Bounds from closed walks for the mass-imbalanced Hubbard model on a two-dimensional net with 8-rings and six sites per cell at n = 1

Spin-½ electrons move on an infinite two-dimensional lattice with sites A, B, C, D, E and F in each cell. Each cell's bonds, with the far end's cell offset in brackets, are of three types:
  α: A–C, E–D(1,1), with t↑ = 1, t↓ = 0.5
  β: A–F, B–D, E–F, C–B(0,1), with t↑ = 1, t↓ = 0.5
  γ: B–F, B–F(1,0), with t↑ = 2, t↓ = 1
Coordination numbers are 2 for A, C, D and E, and 4 for B and F.

  H = Σ_bonds [−t↑ T↑_ij − t↓ T↓_ij] + Σ_sites U d_i,

with T↑_ij = c†_i↑ c_j↑ + h.c., T↓_ij = c†_i↓ c_j↓ + h.c., n_i = n_i↑ + n_i↓ and d_i = n_i↑ n_i↓. Here U = 6. There is n = 1 electron per site, with any magnetization, and e is the ground-state energy per site. What do closed walks prove about e and ⟨d⟩?

Bounds are rounded outwards (lower ones down, upper ones up). Gaps come from the printed bounds, as does the percentage after “at least”, which is rounded down.

The Langer–Mattis bound. The lattice is bipartite, with A, B and E on one side and C, D and F on the other, so averaging over particle–hole conjugation makes every ⟨n_iσ⟩ = ½. Then b_iσ = (2n_i,−σ − 1)c_iσ has {b, b†} = 1 and ⟨{c, b†}⟩ = 0, so c and b obey Pauli's principle as two orbitals would. Since d = (c†b + b†c)/4 + n_σ/2, H is quadratic in them apart from U/4 per site, and a level ε of the spin-up hopping matrix gives the block [[ε, 1], [1, 0]] for spin up and 0.5 times that for spin down, with U shared in the ratio of the hoppings. Filling the negative levels gives
  e ≥ 1.5 − avg √(0.5625ε² + 2.25),
where avg is the mean over that matrix's spectrum. The Fermi sea of the mean hopping in a staggered magnetic field ±Δ has ⟨d_i⟩ = ¼ − m_i², m_i being its staggered shift of ⟨n_i↑⟩. With |U|m² ≥ 2Δm − Δ²/|U|,
  e ≤ 1.5 + Δ²/6 − avg √(0.5625ε² + Δ²).

At wave vector k the levels solve ε⁶ − (14 + 8 cos k₁)ε⁴ + (25 + 16 cos k₁ − 4 cos k₂ − 8 cos(k₁ + k₂) − 4 cos(2k₁ + k₂))ε² − 10 − 10 cos k₁ + 4 cos k₂ + 8 cos(k₁ + k₂) + 4 cos(2k₁ + k₂) = 0. Let w count the walks of j steps to each site, weighted by the product of their t. Then Σw², averaged over the start, is M_2j = avg ε^2j.
  From A (and likewise C, D and E), by j:
    1: 1 on C, F. Σw² = 2.
    2: 2 on B(−1,0), A, B; 1 on E, B(0,1). Σw² = 14.
    3: 11 on F; 4 on F(−1,0), F(1,0); 3 on C; 2 on C(−1,−1), D(−1,0), C(0,−1), D, F(0,1), F(1,1); 1 on D(0,1), D(1,1). Σw² = 188.
    4: 34 on B(−1,0), B; 14 on A; 12 on E, B(0,1); 8 on B(−2,0), B(1,0); 5 on E(−1,0), B(1,1); 4 on A(−1,0), B(−1,1), A(1,0), E(1,0); 2 on E(−2,−1), A(−1,−1), E(−1,−1), A(0,−1), A(0,1), E(0,1), A(1,1), E(1,1). Σw² = 3070.
    5: 162 on F; 93 on F(−1,0); 92 on F(1,0); 38 on F(1,1); 36 on 5 sites; 26 on C; 17 on D(0,1), D(1,1); 16 on F(−2,0), F(2,0); 10 on F(2,1); 9 on C(1,0); 8 on 6 sites; 4 on 3 sites; 2 on 6 sites. Σw² = 53684.
  From B (and likewise F), by j:
    1: 2 on F, F(1,0); 1 on C(0,−1), D. Σw² = 10.
    2: 10 on B; 4 on B(−1,0), B(1,0); 2 on A, E, A(1,0), E(1,0); 1 on E(−1,−1), A(0,−1). Σw² = 150.
    3: 32 on F, F(1,0); 11 on C(0,−1), D; 8 on F(−1,0), F(2,0); 4 on C(−1,−1), D(−1,0), C(1,−1), D(1,0); 2 on C, C(1,0), D(1,1), D(2,1); 1 on F(−1,−1), F(0,−1). Σw² = 2500.
    4: 150 on B; 88 on B(−1,0), B(1,0); 34 on 4 sites; 16 on B(−2,0), B(2,0); 12 on E(−1,−1), A(0,−1); 8 on 4 sites; 5 on A(−1,−1), E(0,−1); 4 on 4 sites; 2 on 4 sites. Σw² = 43798.
    5: 544 on F, F(1,0); 224 on F(−1,0), F(2,0); 162 on C(0,−1), D; 93 on C(−1,−1), D(1,0); 92 on D(−1,0), C(1,−1); 38 on C(1,0), D(1,1); 36 on C, D(2,1); 32 on F(−2,0), F(3,0); 29 on F(−1,−1), F(0,−1); 16 on 4 sites; 12 on F(1,1), F(2,1); 10 on D(0,1), C(2,0); 8 on 4 sites; 4 on 4 sites; 2 on 4 sites. Σw² = 789996.
Carried on to j = 6, this gives M_2 = (4 × 2 + 2 × 10)/6 = 14/3, M_4 = (4 × 14 + 2 × 150)/6 = 178/3, M_6 = (4 × 188 + 2 × 2500)/6 = 2876/3, M_8 = (4 × 3070 + 2 × 43798)/6 = 16646, M_10 = 897364/3 and M_12 ≈ 5489700. Numbers marked ≈ are rounded from exact fractions, which the later steps use.

In x = ε², the square root has negative even derivatives and positive odd ones. So Gauss's quadrature overestimates its mean, and Radau's, with an extra node at x = 0, underestimates it.
  One Gauss node, at M_2: e ≥ 1.5 − √(0.5625 × 14/3 + 2.25) ≥ −0.7080.
  One Radau node, at M_4/M_2 = 89/7 with weight M_2²/M_4 = 98/267, and Δ = 2.7: 1.5 + 1.215 − (169/267) × 2.7 − (98/267)√(0.5625 × 89/7 + 7.29) gives e ≤ −0.3888.
More nodes are zeros of the orthogonal polynomials P_(j+1) = εP_j − a_j P_(j−1), with a_j = 14/3, 169/21, 495/91, 7861/2145, ≈6.5889, ≈4.3319. An equation with ≈ has rounded coefficients, and the nodes solve the exact one. Each sum is of weight × square root, and its bound is certified from unrounded values.
  Gauss, to M_6: 13x² − 236x + 330 = 0 at 1.52670 and 16.62715; 0.79206 × 1.76317 + 0.20794 × 3.40628 ≈ 2.10484, so e ≥ −0.6049.
  Radau, to M_8, Δ = 2.7: 2145x² − 46801x + 154397 = 0 at 4.051234 and 17.767414; 0.409738 × 2.700000 + 0.424372 × 3.093351 + 0.165890 × 4.157424 ≈ 3.108699, so e ≤ −0.3936.
  Gauss, to M_10: x³ − 28.408x² + 191.59x − 167.26 ≈ 0 at 1.02238, 8.80475 and 18.58043; 0.69621 × 1.68080 + 0.17285 × 2.68378 + 0.13094 × 3.56392 ≈ 2.10074, so e ≥ −0.6008.
  Radau, to M_12, Δ = 2.7: x³ − 32.739x² + 286.11x − 479.07 ≈ 0 at 2.18367, 11.53257 and 19.02323; 0.26669 × 2.70000 + 0.49303 × 2.91862 + 0.13095 × 3.71175 + 0.10933 × 4.24153 ≈ 3.10881, so e ≤ −0.3938.
Walks of 16 steps give −0.6004 ≤ e ≤ −0.3938, and of 24 or 32 steps give −0.6003 ≤ e ≤ −0.3938, in <0.1 s. By Radau's rule the lower formula is at most −0.6002.

Anderson's bound instead spreads one cell of H − μN over equivalent terms of an operator h on the sites A00 C00 B01 D01 F01 F11, numbered from 1, and takes its lowest level over all particle numbers. Sites are named by position, so B10 is site B of cell (1,0). The best weights, at μ = 3, round to
  h = −T↓_12 − 1.59 T↓_23 − 0.41 T↓_34 − 2(T↓_35 + T↓_36)/2 − 2 T↑_12 − 3.03 T↑_23 − 0.97 T↑_34 − 4(T↑_35 + T↑_36)/2 + 2.52 d_1 + 21.5 d_2 − 0.02 d_4 + 11.06 d_3 + 0.94(d_5 + d_6)/2 − 1.26 n_1 − 10.75 n_2 + 0.01 n_4 − 5.53 n_3 − 0.47(n_5 + n_6)/2.
With 0, 1, 2, … electrons the lowest levels are about 0.00, −12.56, −18.66, −20.41, −21.45, −21.591, −21.591, −21.591, −21.45, −20.41, −18.66, −12.56, 0.00. The proved minimum gives e ≥ [−21.5912 + 3 × 6]/6 ≥ −0.5986.
Below, U varies, and the best bounds' gap is relative to |upper bound|.
U | Langer–Mattis | cluster | upper bound | gap
1.5 | −1.0148 | −1.1206 | −0.9282 | 9.3%
3 | −0.8279 | −0.8890 | −0.6529 | 27%
6 | −0.6003 | −0.5986 | −0.3938 | 52%
12 | −0.3775 | −0.3308 | −0.2123 | 56%
24 | −0.2091 | −0.1630 | −0.1085 | 50%
The cluster is better at U = 6, 12 and 24. At large U the two formulas tend to −5.25/|U| and −2.625/|U|.

At U = 6, a matrix-product state of bond dimension 120 on independent strips improves the upper bound to −0.4379, so at least 21% of the gap between the two 32-step bounds lies on the upper side. Thus −0.5986 ≤ e ≤ −0.4379. The lower bound comes from the cluster, as worked above. Since e is concave in U with slope ⟨d⟩, the chord to U = 12 gives ⟨d⟩ ≥ (−0.3308 + 0.4379)/6 ≥ 0.017, and that to U = 1.5 gives ⟨d⟩ ≤ (−0.4379 + 1.0148)/4.5 ≤ 0.129. Uncertified, the lower formula's slope is 0.056, and the best trial state has 0.053.